Partition function of an Ising ferromagnet on a 3×4 grid with both diagonals

Spins σ = ±1 on sites a to l have H = −ΣJσσ′ over 29 bonds.
J = 1: ab, ae, af, bc, be, bf, bg, cd, cf, cg, ch, dg, dh, ef, ei, ej, fg, fi, fj, fk, gh, gj, gk, gl, hk, hl, ij, jk, kl
Bound ln Z at kT = 3.

Bounds are rounded outwards (lower ones down, upper ones up), and the gaps between them come from the printed numbers.

As a trial state, keep only the tree af, bf, cg, dg, ef, fg, fi, fj, gh, gk, gl. Correlations multiply along it, with t = tanh(1/3) = 0.3215, so the other bonds' J⟨σσ⟩ are: ab via f, t²; ae via f, t²; bc via fg, t³; be via f, t²; bg via f, t²; cd via g, t²; cf via g, t²; ch via g, t²; dh via g, t²; ei via f, t²; ej via f, t²; fk via g, t²; gj via f, t²; hk via g, t²; hl via g, t²; ij via f, t²; jk via fg, t³; kl via g, t². Gibbs–Bogoliubov adds (16t² + 2t³)/T to 12 ln 2 + 11 ln cosh(1/3), so ln Z ≥ 9.491. Retuning the tree's correlations gives 11.162, with fg moving most, to 0.97.

If a random tree contains each bond with probability ρ, then H is the mean of tree models with couplings J/ρ, and convexity bounds ln Z from above. With the three trees
ae, bc, be, bf, dh, ei, fj, gj, gk, gl, hl
af, bg, cd, cf, ej, fg, fi, gh, gj, gk, kl
ab, bf, cg, ch, dg, ef, fk, gl, hk, ij, jk
equally likely, ln Z ≤ 12 ln 2 + (25/3) ln cosh(1) + (8/3) ln cosh(1/2) ≤ 12.253. Over all 1,612,127 spanning trees, ρ is the effective resistance: 63/233 on fg; about 0.30 on bf, cg, fj, gk, ef, gh; about 0.34 on bg, cf, fk, gj; about 0.37 on be, ch, ej, hk; about 0.39 on bc, jk; about 0.43 on af, dg, fi, gl; about 0.45 on ab, cd, ij, kl, ae, dh, ei, hl. The unrounded values give 12.165.

Any n sites can hold Σρ ≤ n − 1, and within that limit the best ρ evens out |J|/ρ. The densest part is the whole graph, with Σ|J| = 29 for eleven tree bonds. So ln Z ≤ 12 ln 2 + 11 ln cosh(29/33) ≤ 12.110, whatever the signs.

Splitting Z by the relative signs of some spins merges them into one, which feels the sum of their fields. Each line bounds one branch's ln Z with its own best ρ, after any constant ΣJσσ′/T among the merged spins.
f = g: field a + 2b + 2c + d + e + h + i + 2j + 2k + l; 1/3 + 11 ln 2 + 10 ln cosh(14/15) ≤ 11.7977
f = −g: field a − d + e − h + i − l; −1/3 + 11 ln 2 + 10 ln cosh(2/3) ≤ 9.3662
f = g = e: field 2a + 3b + 2c + d + h + 2i + 3j + 2k + l; 2/3 + 10 ln 2 + 9 ln cosh(1) ≤ 11.5022
f = g = −e: field b + 2c + d + h + j + 2k + l; 10 ln 2 + 5 ln cosh(13/15) + 2 ln cosh(2/3) + 2 ln cosh(1/3) ≤ 9.1367
f = −g = e: field 2a + b − d − h + 2i + j − l; 10 ln 2 + 9 ln cosh(19/27) ≤ 8.9971
f = −g = −e: field −b − d − h − j − l; −2/3 + 10 ln 2 + 7 ln cosh(13/21) + 2 ln cosh(1/3) ≤ 7.6374
f = g = e = h: field 2a + 3b + 3c + 2d + 2i + 3j + 3k + 2l; 1 + 9 ln 2 + 4 ln cosh(7/6) + 4 ln cosh(1) ≤ 11.238
f = g = e = −h: field 2a + 3b + c + 2i + 3j + k; 1/3 + 9 ln 2 + 4 ln cosh(1) + 2 ln cosh(2/3) + 2 ln cosh(1/3) ≤ 8.831
f = g = −e = h: field b + 3c + 2d + j + 3k + 2l; 1/3 + 9 ln 2 + 4 ln cosh(1) + 2 ln cosh(2/3) + 2 ln cosh(1/3) ≤ 8.831
f = g = −e = −h: field b + c + j + k; −1/3 + 9 ln 2 + 4 ln cosh(1/2) + 4 ln cosh(1/3) ≤ 6.604
f = −g = e = h: field 2a + b + c + 2i + j + k; −1/3 + 9 ln 2 + 6 ln cosh(2/3) + 2 ln cosh(1/3) ≤ 7.259
f = −g = e = −h: field 2a + b − c − 2d + 2i + j − k − 2l; 1/3 + 9 ln 2 + 8 ln cosh(3/4) ≤ 8.638
f = −g = −e = h: field −b + c − j + k; −1 + 9 ln 2 + 4 ln cosh(1/2) + 4 ln cosh(1/3) ≤ 5.938
f = −g = −e = −h: field −b − c − 2d − j − k − 2l; −1/3 + 9 ln 2 + 6 ln cosh(2/3) + 2 ln cosh(1/3) ≤ 7.259
The table sums Z over these branches and those of further splits, giving each its own retuned tree for the lower bound. The spins are picked greedily for the upper bound, in an untimed search. Gaps are relative to ln Z − 12 ln 2, which by enumeration is 3.003.
spins merged | ln Z ≥ | ln Z ≤ | gap | time
fg | 11.205 | 11.882 | 23% | 0.1 s
fge | 11.243 | 11.682 | 15% | 0.2 s
fgeh | 11.285 | 11.506 | 7.4% | 0.3 s
fgehb | 11.298 | 11.433 | 4.5% | 0.5 s
fgehbk | 11.310 | 11.363 | 1.8% | 0.5 s
fgehbkc | 11.315 | 11.343 | 0.93% | 0.6 s
fgehbkci | 11.321 | 11.322 | 0.033% | 0.3 s

Of 24 rings of 3 bonds, none is frustrated; of 48 rings of 4 bonds, none is frustrated. Enumeration gives the levels −29 (×2), −23 (×8), −19 (×12), −17 (×28), … and ln Z = 11.321. Bethe's choice ρ = 1 gives 9.900, which the bounds already show to be too low. At other temperatures, without branching, ln Z is bounded as follows.
T | tree ≥ | exact | reweighted ≤
12 | 8.36 | 8.43 | 8.59
6 | 8.62 | 8.88 | 9.35
3/2 | 20.10 | 20.11 | 20.35
3/4 | 39.36 | 39.36 | 39.37